O(8) quantum rotors on the stacked honeycomb lattice

Each site of the infinite stacked honeycomb lattice (honeycomb layers directly above one another) has a unit vector n with 8 components, whose squared angular momentum L² has levels l(l + 6). A site has 3 in-plane bonds and 2 interlayer bonds.
H = ½ Σ L_i² − 40 Σ_in-plane n_i·n_j − 4 Σ_interlayer n_i·n_j.
Bound the ground-state energy per site, e.

Bounds are rounded outwards (lower ones down, upper ones up). Gaps come from the printed bounds.

Write the coupling as −64n·γn, where the matrix γ has 5/16 on in-plane bonds and 1/32 on interlayer bonds. Then −1 ≤ γ ≤ 1, and dropping L² gives e ≥ −64. Next give each bond the share |γ_ij| of its ends' kinetic energy. Its ground state is rotation invariant, and there it is |γ_ij| times the pendulum L² − 128 cos θ, with cos θ = n_i·n_j, which is tridiagonal on the zonal harmonics C_l, since cos θ C_l = ((l + 6)C_(l+1) + l C_(l−1))/(2l + 6). Its off-diagonal entries are negative, so putting any positive numbers in place of the C_l bounds it by the least ratio of a row's value to its C_l. Successive ratios C_l/C_(l−1) = 0.625, 0.55, 0.485, 0.429, 0.382, 0.344, 0.329, 0.421, 1, 1, … give at least −80.23. The shares add up to ½ per site, so e ≥ −40.115.

Completing a square gives L_i² ≥ div F_i − F_i² for any tangent field F_i. For a matrix B = b(γ), let F_i be the part of (Bn)_i tangent to the sphere, and s = n_i·(Bn)_i. Then L_i² ≥ 7(B_ii − s) + s² − (Bn)_i², and s² − 7s ≥ −49/4. What is left of H is a quadratic form in unit vectors, which its extreme eigenvalue bounds, so
e ≥ (7/2) tr b − 49/8 − ½ max(b² + 128γ),
with the trace taken per site and the maximum over −1 ≤ γ ≤ 1. Closed walks, with steps u = 5/16 and v = 1/32, give tr γ² = 3u² + 2v² = 151/512, tr γ⁴ = 15u⁴ + 36u²v² + 6v⁴ ≈ 0.146 and tr γ⁶ = 93u⁶ + 450u⁴v² + 270u²v⁴ + 20v⁶ ≈ 0.0908, while tr γ = tr γ³ = tr γ⁵ = 0.
b = 9.05 − 7.07γ has tr b = 9.05 and b² + 128γ = 81.9025 + 0.033γ + 49.9849γ² ≤ 131.921, so e ≥ −40.411.
b = 11.17 − 6.88γ − 3.27γ² has tr b ≈ 10.20561 and b² + 128γ = 124.7689 − 25.6992γ − 25.7174γ² + 44.9952γ³ + 10.6929γ⁴ ≤ 129.041, so e ≥ −34.926.
b = 11.33 − 5.64γ − 2.99γ² − 2.03γ³ has tr b ≈ 10.44818 and b² + 128γ = 128.3689 + 0.1976γ − 35.9438γ² − 12.2726γ³ + 31.8385γ⁴ + 12.1394γ⁵ + 4.1209γ⁶ ≤ 128.449, so e ≥ −33.781.
The spherical model's b = √(128 − 128γ) has tr b ≥ 10.7859 by Gauss quadrature, so e ≥ −32.375, which is the spin-wave energy less 49/8, but for rounding and the error of that quadrature.

From above, independent rotors with |ψ|² = exp(κ cos θ) have ⟨cos θ⟩ = m(κ) = I₄(κ)/I₃(κ) and energy (7/8)κm − 64m². At κ = 19, m = 0.82851 and e ≤ −30.157. If |ψ|² is the distribution of the directions of correlated Gaussian vectors, the bound is only −29.048.

The table collects the lower bounds, by the degree of b. Gaps to −30.157 are relative to the best trial state's |e|, 30.157.
method | e ≥ | gap | seconds
single bonds | −40.115 | 33% | –
degree 1 | −40.411 | 34% | 0.005
degree 2 | −34.926 | 16% | 0.009
degree 3 | −33.781 | 12% | 0.01
degree 5 | −32.742 | 8.6% | 0.03
degree 8 | −32.470 | 7.7% | 0.1
square root | −32.375 | 7.4% | 0.1
So −32.375 ≤ e ≤ −30.157. Second-order perturbation theory gives −(3/2 × 1600 + 16)/56 ≈ −43.143, below the proved floor. Spin waves give −64 + 7/2 × 10.787 ≈ −26.25, above a trial state.

With N components, the coupling scaled as N(N − 1), and the better lower bound's gap relative to the size of the upper bound:
N | factor | e ≥ (bonds) | e ≥ (square root) | e ≤ | state | gap
2 | 1/28 | −1.564 | −1.392 | −1.276 | product | 9.1%
3 | 3/28 | −4.500 | −3.827 | −3.538 | product | 8.2%
5 | 5/14 | −14.56 | −11.97 | −11.11 | product | 7.7%
9 | 9/7 | −51.41 | −41.37 | −38.55 | product | 7.3%
16 | 30/7 | −169.76 | −134.95 | −128.00 | Gaussian | 5.4%
32 | 124/7 | −697.12 | −550.20 | −535.97 | Gaussian | 2.7%